A ground-state bootstrap for a spin-½ chain of period two with XYY, YIY, ZXX, YY and ZZ terms

Each cell n ∈ ℤ has two spins ½, with Pauli matrices (Xₙ, Yₙ, Zₙ) and (X′ₙ, Y′ₙ, Z′ₙ), and

H = Σₙ [−X′ₙYₙ₊₁Y′ₙ₊₁ − 0.5 (YₙYₙ₊₁ + ZₙZ′ₙ) + 0.5 ZₙX′ₙXₙ₊₁ − 2 Y′ₙYₙ₊₁].

Without a trial state, bound ⟨Y′ₙYₙ₊₁⟩ and the energy per cell, e, in every translation-invariant ground state.

Bounds are rounded outwards (lower ones down, upper ones up). Widths and percentages come from the printed bounds.

A ground state is stationary and no local operator A can lower its energy, so ⟨[H, A]⟩ = 0 and ⟨A†[H, A]⟩ ≥ 0. For example,

[H, Xₙ] = 2i(2Y′ₙ₋₁Zₙ − 0.5YₙZ′ₙ + 0.5Yₙ₋₁Zₙ + 0.5ZₙYₙ₊₁ + X′ₙ₋₁ZₙY′ₙ + 0.5YₙX′ₙXₙ₊₁),
[H, Zₙ] = 2i(−2Y′ₙ₋₁Xₙ − 0.5Yₙ₋₁Xₙ − 0.5XₙYₙ₊₁ − 0.5Zₙ₋₁X′ₙ₋₁Yₙ − X′ₙ₋₁XₙY′ₙ),
[H, X′ₙ] = 2i(−0.5ZₙY′ₙ + 2Z′ₙYₙ₊₁ + X′ₙ₋₁YₙZ′ₙ),
[H, Z′ₙ] = 2i(−2X′ₙYₙ₊₁ − X′ₙ₋₁YₙX′ₙ − 0.5ZₙY′ₙXₙ₊₁ + Y′ₙYₙ₊₁Y′ₙ₊₁).

A semidefinite program over locally translation-invariant density matrices on four spins (ordered 1, 1′, 2, …) gives only ⟨Y′ₙYₙ₊₁⟩ ≥ −1. Each line adds one equation, or the real part of one inequality, rescaled and with its strings translated to the origin. It was picked for its gain and brevity, from up to 12 violated ones tried at that step. Its value at the previous optimum and the program's new bound follow. Any last steps that gained almost nothing are left out.
- A = X′₁: ⟨Z₁Z′₁ + 4Y′₁Y₂ + 2X′₁Y₂Y′₂⟩ ≥ 0 (was −4.00), and now ⟨Y′ₙYₙ₊₁⟩ ≥ −0.488.

Starting afresh from e ≤ 3.000:
- A = X₁: ⟨Z₁Z′₁ + 4Y′₁Y₂ + 2Y₁Y₂ − Z₁X′₁X₂ + 2X′₁Y₂Y′₂⟩ ≥ 0 (was −6.85), and now e ≤ 0.501.
- A = Y′₁ − 3iZ′₁: ⟨12Y₁Y′₁ + Z₁Z′₁ + 36Y′₁Y₂ − 6Z₁X₂ − 10Z₁X′₁X₂ + 38X′₁Y₂Y′₂⟩ ≥ 0 (was −27.69), and now e ≤ 0.388.
- A = Y₁: ⟨Z₁Z′₁ − 2Z₁X′₁X₂⟩ ≥ 0 (was −1.54), and now e ≤ 0.360.
No short condition was found that clearly improves ⟨Y′ₙYₙ₊₁⟩ ≤ 1.

The state may be averaged over complex conjugation and over the Pauli strings that commute with H, which settles many equations. With the remaining ones that fit the window (for single strings A within it), and the inequalities of all A on k adjacent spins, the bounds are as follows. Widths are those of e, relative to the estimate |e| ≈ 2.79133 from the trial state below.

spins | k | equations | ⟨Y′ₙYₙ₊₁⟩ | e | width / |e| | time
4 | 1 | 6 | −0.488 to 1 | −3.005 to 0.001 | 108% | 0.08 s
5 | 2 | 30 | 0.583 to 0.996 | −2.8389 to −1.911 | 33% | 0.9 s

A matrix-product state of bond dimension 32 has ⟨Y′ₙYₙ₊₁⟩ = 0.8911 and proves e ≤ −2.79133. On five spins:

conditions | ⟨Y′ₙYₙ₊₁⟩
equations only | −1 to 1
equations, k = 1 | −0.485 to 1
equations, k = 2 | 0.583 to 0.996
e ≤ −2.79133 only | 0.738 to 0.946
equations, k = 2, e ≤ −2.79133 | 0.775 to 0.907

The interval from commutators, of width 0.413, is 2.0 times wider than the one from the trial energy, of width 0.208. On five spins positivity alone gives e ≥ −2.8449, and commutators raise that to −2.8389, closing about 11% of its gap to −2.79133. Without a trial state, the best bounds are 0.583 ≤ ⟨Y′ₙYₙ₊₁⟩ ≤ 0.996 and −2.8389 ≤ e ≤ −1.911. They come from the first table's row for five spins. The programs' certificates are not printed.